LiH³⁺ along a magnetic field of 2.4e10 T

Nuclei of charges 3 and 1 are fixed on the z axis at −0.045 and 0.045, at distances r₁ and r₂ from the electron. In atomic units the nonrelativistic electron has H = ½(p + A)² − 50000 − 3/r₁ − 1/r₂, with A = 50000(−y, x, 0), so B = 100000, and the lowest Landau level is at 0. In the 3D continuum, enclose E, the lowest level with L_z = −2.

Bounds, including those on constants and percentages, are rounded outwards (lower ones down, upper ones up), as are the least and greatest depths. Gaps and percentages come from the printed numbers.

A share 0.0034 of p²/2 holds the united charge's level n = 3 at −(8/9)/0.0034, and lowers the Landau level by 150000(1 − √0.9966) ≈ 255, so E ≥ −517.

The Landau level n costs 100000n. Let Vₙ(z) be the attraction's element between levels 0 and n. A unit charge at the origin has V₀ = √50000·[(3 − 4ζ² + 4ζ⁴)g + 6ζ − 4ζ³]/8, with ζ = √50000·|z| and g = √π exp(ζ²) erfc ζ. That peaks at (3/8)√(50000π) ≤ 148.7, where (Vₙ/V₀)² = 1/12, 3/128 and 5/512 for n = 1, 2, 3, and falls as 1/|z| − 0.00003/|z|³. On n ≥ 1, a computed matrix norm gives 1/r ≤ 0.53n√B, so the attraction uses at most 4·0.53/√100000 ≤ 0.0068 of those levels' cost. Completing the square on them puts E between the lowest levels of the 1D wells V₀ (of all the nuclei) and
  W = V₀ + Y/0.9932,  Y = Σ Vₙχₙ over all n ≥ 1.
Freezing z gives χₙ = Vₙ/(100000n), and Schur's test allows the smoothed χₙ = (100000n + ½p_z²)⁻¹Vₙ. The table's Y is summed from unrounded Vₙ.
z | axial attraction | V₀ | V₁ | V₂ | frozen Y | smoothed Y
−0.045 | ∞ | 457 | 129 | 68 | 0.20 | 0.16
0 | 88.9 | 87.6 | 0.718 | 0.014 | 5.2e-6 | 5.3e-6
0.045 | ∞ | 182 | 43.0 | 23 | 0.022 | 0.018
0.047 | 533 | 173 | 36.4 | 17 | 0.015 | 0.014
0.049 | 282 | 155 | 25.6 | 10 | 0.0072 | 0.0072
0.053 | 156 | 123 | 11.5 | 2.9 | 0.0014 | 0.0016
0.061 | 90.8 | 84.7 | 2.92 | 0.33 | 8.6e-5 | 1.0e-4
0.085 | 48.1 | 47.6 | 0.275 | 0.0062 | 7.6e-7 | 7.8e-7
0.205 | 18.3 | 18.2 | 0.00753 | 9.2e-6 | 5.7e-10 | 5.7e-10

A well of given area binds most as a delta function. With V₀ ≤ min(148.7, 1/distance) per unit charge, V₀'s part above 110 has area at most 8 ln(594.8/110), and the frozen term adds 0.0026, making 13.51 at most. So E ≥ −110 − 13.51²/2 ≥ −202.

The nodes of u″ = −q²u, q² = 2(depth + ε), count the levels below ε. Take ε = −139 with the frozen W's greatest depth in each step, and ε = −78 with V₀'s least. Start from u′/u = 13.2 and 12.5, for the depths 52.4 and 0 further left, and carry q and u′/u unrounded.
z | greatest | q | final u′/u | least | q | final u′/u
−0.11 to −0.08 | 91.8 | 9.72i | 11.5 | 52.2 | 7.18i | 10.2
−0.08 to −0.065 | 150 | 4.69 | 9.52 | 91.5 | 5.20 | 8.52
−0.065 to −0.057 | 223 | 13.0 | 7.59 | 148 | 11.8 | 6.92
−0.057 to −0.052 | 308 | 18.4 | 5.68 | 221 | 16.9 | 5.31
−0.052 to −0.047 | 432 | 24.2 | 2.66 | 307 | 21.4 | 2.93
−0.047 to −0.041 | 458 | 25.3 | −1.18 | 382 | 24.7 | −0.733
−0.041 to −0.037 | 383 | 22.1 | −3.15 | 288 | 20.5 | −2.42
−0.037 to −0.031 | 289 | 17.3 | −5.05 | 201 | 15.7 | −3.96
−0.031 to −0.021 | 203 | 11.3 | −6.67 | 134 | 10.6 | −5.30
−0.021 to −0.01 | 135 | 2.83i | −7.11 | 101 | 6.78 | −6.16
−0.01 to 0.03 | 102 | 8.60i | −5.86 | 81.6 | 2.68 | −8.57
0.03 to 0.05 | 182 | 9.27 | −8.63 | 99.2 | 6.51 | −11.4
0.05 to 0.07 | 147 | 4.00 | −10.8 | 64.1 | 5.27i | −14.0
Beyond 0.07 the depths 64.4 and 0 add a node if u′/u < −12.2 and −12.5. With 0 and 1 nodes, −139 ≤ E ≤ −78.

With fine steps, and χ₁ to χ_N smoothed and used in the trial f(z)(|0⟩ + Σχₙ|n⟩):
N | lower | upper | gap/binding | seconds
0 | −108.090 | −108.070 | 0.019% | 0.6
1 | −108.0890 | −108.0800 | 0.0083% | 0.6
3 | −108.0889 | −108.0812 | 0.0071% | 0.6
10 | −108.0889 | −108.0814 | 0.0069% | 0.6
Relative gaps use the electron's binding energy at the best upper bound, 108.0814, or about 2940 eV. The adiabatic approximation, which keeps V₀ alone, has its level between −108.0782 and −108.0709. So the fine steps account for a gap of at most 0.0068%, and that approximation misses between 0.0029% and 0.017% of the binding. The binding energy is overstated 4.8 times by the shared kinetic energy and 1.87 times by the delta-well inequality.

The adiabatic state has ⟨V₀⟩ ≈ 145, ⟨z⟩ ≈ −0.031 and √⟨z²⟩ ≈ 0.0723 (uncertified), and rms distance from the axis √(6/100000) ≈ 0.00775.

At spacing R the nuclei repel with 3/R:
R | E from | to | total from | to
0.0225 | −129.242 | −129.233 | 4.091 | 4.101
0.045 | −121.349 | −121.340 | −54.683 | −54.673
0.0675 | −114.010 | −114.002 | −69.566 | −69.557
0.09 | −108.089 | −108.081 | −74.756 | −74.747
0.135 | −100.185 | −100.177 | −77.963 | −77.954
0.18 | −95.918 | −95.910 | −79.252 | −79.243
0.36 | −91.156 | −91.148 | −82.823 | −82.814
These points don't bracket a minimum. A lone Li²⁺ with L_z = −2 has its lowest level between −88.246 and −88.239, below every total here.